An exciton in one subband of a thick well in a magnetic field

The attraction v is the mean of 1/√(r² + z²) over a Gaussian separation z with standard deviation w = 0.25. In excitonic units the relative motion in the continuum plane has H = −½∇² + V, with V = −v + 0.0078125r² for equal masses and zero pseudomomentum in a field B = 0.25. Enclose E, the lowest level with angular momentum m = 2.

Bounds are rounded outwards (lower ones down, upper ones up), and coefficients so as to lower each tangent and raise the parabola. Gaps and percentages come from the printed numbers.

On radial functions, with measure r dr, H = −½(d²/dr² + (1/r)d/dr) + 2/r² + V. Near 0, v ≈ 3.192 ln(0.5298/r), and far out v ≈ 1/r − 0.03125/r³. Since V ≥ −1/r, the Coulomb level with no nodes, n = 5/2, gives E ≥ −1²/(2·2.5²) = −2/25. V is convex in 1/r, so it lies above its tangent at r = 3.7, 0.3196 − 1.785/r. Hence E ≥ 0.3196 − 1.785²/(2·2.5²) ≥ 0.0647. V is concave in r², so it lies below the parabola −0.3478 + 0.01407r² that touches at r = 4.3. Its frequency is ω = √0.02814, so E ≤ −0.3478 + 3ω ≤ 0.1555.

The positive function ψ = r² (r + 50)^(260) exp(−5.55r) has
  Hψ/ψ = V − 15.40125 + 0.875/r + 1456/(r + 50) − 33670/(r + 50)².
Interval arithmetic shows that this exceeds 0.108 everywhere, so by Barta's theorem E does too.
Some values, each from the unrounded v:
r | r·v | V | tangent | parabola | Hψ/ψ
0.1 | 0.554 | −5.54 | −17.5 | −0.348 | 3.45
0.4 | 0.881 | −2.20 | −4.14 | −0.346 | 0.219
1 | 0.972 | −0.964 | −1.47 | −0.334 | 0.113
2 | 0.992 | −0.465 | −0.573 | −0.292 | 0.119
3 | 0.997 | −0.262 | −0.275 | −0.221 | 0.114
4 | 0.998 | −0.125 | −0.127 | −0.123 | 0.109
6 | 0.999 | 0.115 | 0.0221 | 0.159 | 0.123
10 | 1.00 | 0.681 | 0.141 | 1.06 | 0.281
20 | 1.00 | 3.08 | 0.230 | 5.28 | 1.65

Temple's E ≥ ⟨H⟩ − variance/(ρ − ⟨H⟩) needs a floor ρ under all but one level of m = 2. The tangent at r = 4.7, with n = 7/2, gives 0.5171 − 2.619²/(2·3.5²) ≥ 0.2371. Counting nodes in a staircase below V gives ρ = 0.386. The trial φ = r² (1 + 0.96r)exp(−0.96r) has Hφ = r² (2.7648 − 0.442368r)exp(−0.96r) + Vφ, so ⟨H⟩ ≈ 0.2765 − 0.2948 + 0.1373 = 0.1190, the first term being kinetic, with variance 0.00252. Subtracting 0.00252/0.267 gives E ≥ 0.1095.

Lehmann's and Ritz's bounds from r² (1 + αr)exp(−αr), with a geometric sequence of α chosen afresh in each row. The moments (uncertified) are Ritz's, and the variance is that of the mixture with the highest Temple bound. Gaps are relative to the last ⟨v⟩.
functions | first α | ratio | ⟨r⟩ | ⟨v⟩ | variance | lower | upper | gap/⟨v⟩ | seconds, given the α
1 | 0.96 | – | 3.93 | 0.295 | 0.0025 | 0.1095 | 0.1190 | 0.033 | 0.009
2 | 0.75 | 1.2 | 3.82 | 0.300 | 0.0013 | 0.1117 | 0.1167 | 0.017 | 0.01
3 | 1.2 | 1.2 | 3.89 | 0.291 | 4.1e-4 | 0.1138 | 0.1151 | 0.0045 | 0.01
5 | 0.7 | 1.2 | 3.88 | 0.291 | 7.3e-5 | 0.11457 | 0.11470 | 4.5e-4 | 0.02
8 | 0.6 | 1.2 | 3.88 | 0.291 | 3.0e-5 | 0.114646 | 0.114672 | 8.9e-5 | 0.03
12 | 0.7 | 1.2 | 3.88 | 0.291 | 1.3e-7 | 0.11466734 | 0.11466783 | 1.7e-6 | 0.04
17 | 0.4 | 1.2 | 3.88 | 0.291 | 1.6e-8 | 0.114667720 | 0.114667777 | 2.0e-7 | 0.05

So 0.114667720 ≤ E ≤ 0.114667777. Half of the variance comes from r < 6.4 with one function, and from r < 6.7 with 17. Relative to ⟨v⟩, the earlier lower bounds fall short of the best upper one by 67% (Coulomb), 17% (tangent) and 2.3% (Barta).

Varying B:
B | tangent | parabola | lower | upper
0.0875 | −0.0511 | −0.0071 | −0.03745 | −0.03744
0.175 | 0.0065 | 0.0758 | 0.03920 | 0.03922
0.25 | 0.0647 | 0.1555 | 0.11466 | 0.11467
0.35 | 0.15 | 0.2687 | 0.22287 | 0.22291
0.7 | 0.477 | 0.6951 | 0.63608 | 0.63609